CH₃ torsion in 9-methyladenine: the A–E splitting

The CH₃ group of 9-methyladenine (SMILES Cn1cnc2c(N)ncnc21) turns about its C–N bond. In cm⁻¹, on 2π-periodic functions,

H = −5.29 d²/dφ² + V, V = 58(1 − cos 3φ)/2 − 6(1 − cos 6φ)/2.

V was fitted to MP2/def2-TZVP energies along a relaxed scan, and F = 5.29 comes from the reduced moment of inertia; the rounded numbers define H.

H mixes the waves exp(imφ) only within a class of m modulo 3. Let E_A and E_E be the lowest levels for m ≡ 0 and m ≡ 1, and bound δ = E_E − E_A. All claims are about this model, not about experiment.

Bounds, including derived ones, are rounded outwards (lower ones down, upper ones up). Widths, ratios and the difference of two Ritz values come from the printed numbers.

With c = cos 3φ, V = 23 − 29c + 6c² ≥ 0. The positive function exp(bc) has local energy Hψ/ψ = V + 47.61(bc − b²(1 − c²)). At b = 0.35 that is 17.16777 − 12.3365c + 11.83222c², least at c = 0.521, so by Barta's inequality both levels are at least 13.95.

In plane waves the diagonal is 5.29m² + 26, and m is coupled to m ± 3 by −14.5 and to m ± 6 by 1.5. For E_E keep the 3 waves m = −2, 1, 4, whose diagonal entries are 47.16, 31.29, 110.64. The lowest eigenvector of this block is about (0.476, 0.869, 0.133), and gives E_E ≤ 21.127.

Since V ≥ 0 and E_E ≤ 21.2, on the omitted waves H − E_E is at least the diagonal matrix 5.29m² − 21.2, which is 111.05 at m = −5, 238.01 at m = 7, 317.36 at m = −8 and 507.8 at m = 10, and larger beyond. Eliminating them (a Schur complement) therefore takes at most Σₘ H_am H_mb/(5.29m² − 21.2) from the block, as a matrix in a and b. The corners lose 14.5²/111.05 + 1.5²/317.36 = 1.9004 at m = −2 and 14.5²/238.01 + 1.5²/507.8 = 0.88780 at m = 4; the off-diagonal entries beside them lose −0.196 and −0.0914, and the diagonal loses 0.0297 at m = 1. With 20.825 subtracted from its diagonal, the lowered block has the positive pivots 24.43, 2.062, 0.032. So E_E ≥ 20.825.

Keeping more waves of least |m| in each class gives:

waves | E_A | E_E | δ | width/final δ | time
1 | [6, 26] | ≤ 31.3 | no bound | – | 2 ms
3 | [18.5113, 18.5637] | [20.825, 21.127] | [2.26, 2.62] | 0.15 | 8 ms
5 | [18.51874, 18.51896] | [20.88660, 20.88671] | [2.36764, 2.36797] | 0.00014 | 10 ms
7 | [18.518754, 18.518756] | [20.886605, 20.886614] | [2.367849, 2.367860] | 4.6×10⁻⁶ | 30 ms

With 1 wave the omitted floor, 21.16 at |m| = 2, is not above the rounded upper bound 31.3, so E_E has no Schur bound. Barta's bound misses E_A by 4.6, or 1.9 times δ, and the Schur bound overtakes it with 3 waves. The two levels' brackets separate with 3 waves. The difference of two Ritz values is no bound: with 1 wave it is 5.3. For 9-methyladenine the splitting is 70.986 to 70.987 GHz, 0.448 of the free rotor's value 5.29 cm⁻¹.

Changing one thing at a time:

change | waves | E_A | δ | lower end/2.367849
CD₃ (F = 2.68) | 9 | [14.374, 14.375] | [0.4111, 0.4112] | 0.174
CT₃ (F = 1.81) | 9 | [12.033, 12.034] | [0.1084, 0.1085] | 0.0458
cos 6φ term dropped | 7 | [21.254, 21.255] | [2.29594, 2.29595] | 0.970
coefficient 58 lowered to 49 | 7 | [15.988, 15.989] | [2.825, 2.826] | 1.19
coefficient 58 raised to 67 | 5 | [20.841, 20.843] | [1.977, 1.978] | 0.835

Without the term in cos 6φ H is Mathieu's operator with q = 58/47.61 ≈ 1.21823. The deep-well formula 285.66·√(2/π)·q^(3/4)·exp(−4√q) gives 3.197, which is 1.39 times the certified 2.29594.

Gaps and ratios use the printed bounds unless stated. Intermediate decimals and uncertified values are each rounded from full precision. The final splitting is the row with 7 waves.